⁵⁹Cu in the f7/2–p3/2 shell model with pairing and quadrupole forces, spin 5/2

⁵⁹Cu is modelled as nine protons and ten neutrons outside an inert ⁴⁰Ca core, in the finite basis of the orbits 0f7/2 and 1p3/2 at ε = 0 and 2.1 MeV. They interact only through isovector pairing of time-reversed states, with G = 0.4 MeV (so that a J = 0 pair in one orbit gains (j + ½)G), and the force −0.06 MeV·(r₁r₂/b²)² P₂(cos θ₁₂) between distinct nucleons, for oscillator orbitals of length b. Bound E, the lowest of the 170 levels with spin I = 5/2.

After allowing for any numerical error, bounds are rounded outwards (lower ones down, upper ones up). Gaps come from the printed numbers.

Diagonal elements of the interaction V, in MeV:
f7/2–f7/2, J = 0…7: −1.89, −0.23, −0.14, −0.01, 0.10, 0.15, 0.10, −0.14
f7/2–p3/2, J = 2…5: −0.17, 0.03, 0.24, −0.30 (T = 0) and −0.18, 0.09, 0.06, 0.14 (T = 1)
p3/2–p3/2, J = 0…3: −1.04, −0.05, 0.15, −0.05
Between J = 0 pairs in f7/2, p3/2, V ≈ [−1.89, −1.44; −1.44, −1.04].

Average over all determinants of protons (f7/2)⁸ (p3/2)¹, neutrons (f7/2)⁸ (p3/2)². Pair counts times means of the unrounded V, isospin 0 then 1, are 36·(−0.0321) + 84·(−0.0158) for f7/2–f7/2, 12·(−0.0540) + 36·0.0540 for f7/2–p3/2 and 1.25·(−0.0486) + 1.75·(−0.0523) for p3/2–p3/2. With Σε = 6.3, this centroid, taken without regard to spin, is 4.96.

H is the sum over 171 pairs of V + (ε₁ + ε₂)/18, whose lowest eigenvalues, with their (J, T), are at least −2.885 (0, 1), −0.366 (1, 0), −0.314 (5, 0) and −0.312 (2, 1). So E ≥ 171·(−2.885) ≥ −493.34. By Sasaki's bound one pair state holds at most (19 − 1)/2 = 9 pairs, so filling the multiplets gives E ≥ 27·(−2.885) + 27·(−0.366) + 99·(−0.314) + 18·(−0.312) ≥ −124.48.

Minimizing ⟨H⟩ over two-body density matrices that obey necessary conditions gives a lower bound. Coupled to good angular momentum, the matrix has 30 entries, with ⟨I²⟩ = 35/4 (which fixes the spin only on average) and ⟨T²⟩ ≥ 3/4. D, Q and G require ⟨O†O⟩ ≥ 0 for O = aa, a†a† and a†a, and T1 and T2 require ⟨O†O + OO†⟩ ≥ 0 for a†a†a† and a†a†a, in blocks labelled by the rank and isospin of O. Where a row's optimum clearly violates a block not yet imposed, one is named.
conditions | blocks, largest size | E ≥ | gap | violated eigenvalue | time
D | 12, 3 | −265.91 | 9136% | G(1, 0): −17 | 20 ms
DQ | 24, 3 | −8.37 | 436% | G(1, 0): −1.0 | 40 ms
DG | 28, 4 | −0.42 | 167% | Q(3, 0): −0.11 | 50 ms
DQG | 40, 4 | 0.85 | 124% | T2(1/2, 1/2): −0.053 | 60 ms
+T1 | 58, 12 | 0.85 | 124% | T2(1/2, 1/2): −0.053 | 0.1 s
+T2 | 79, 34 | 1.66 | 97% | – | 0.3 s
From above, diagonalization (1,161 states, 0.7 s) gives 4.53. So 1.66 ≤ E ≤ 4.53 MeV, with the lower bound from the +T2 row, whose own certificate isn't printed. Gaps to that upper bound are shares of 2.96 MeV, the depth of V's lowest eigenvalue.

In the trial state, the DQG certificate's squares make up its gap of 3.68 MeV (G 89%, Q 11%). Of its 16 G blocks, these matter most. Listed, from unrounded values, are the lowest eigenvalue at the DQ optimum, the MeV lost if the block is dropped, its squares' value in the trial state, and the main transitions in its leading square.
block | eigenvalue | loss | value | transitions
(3, 0) | −1.04 | 1.0 | 2.10 | 77% p3/2→f7/2, 15% p3/2→p3/2, 7% f7/2→p3/2
(1, 0) | −1.04 | 0.40 | 0.39 | 69% f7/2→f7/2, 31% p3/2→p3/2
(5, 0) | −0.33 | 0.17 | 0.56 | 52% p3/2→f7/2, 41% f7/2→f7/2, 7% f7/2→p3/2
(2, 0) | −0.33 | 0.098 | 0.17 | 82% p3/2→f7/2, 16% f7/2→p3/2

The orbits' occupations (uncertified), and the number of pairs in the fullest J = 0 isotriplet:
optimum | f7/2 | p3/2 | pairs
DQ | 13.77 | 5.23 | 8.68
DQG | 14.97 | 4.03 | 3.73
+T1 | 14.97 | 4.03 | 3.73
+T2 | 15.10 | 3.90 | 3.54
diagonalization | 15.52 | 3.48 | 2.96

With ⟨H⟩ ≤ 4.53 added, the last rung proves that the lowest state has, on average, 12.90 to 16.00 nucleons in f7/2 and 2.99 to 6.10 in p3/2.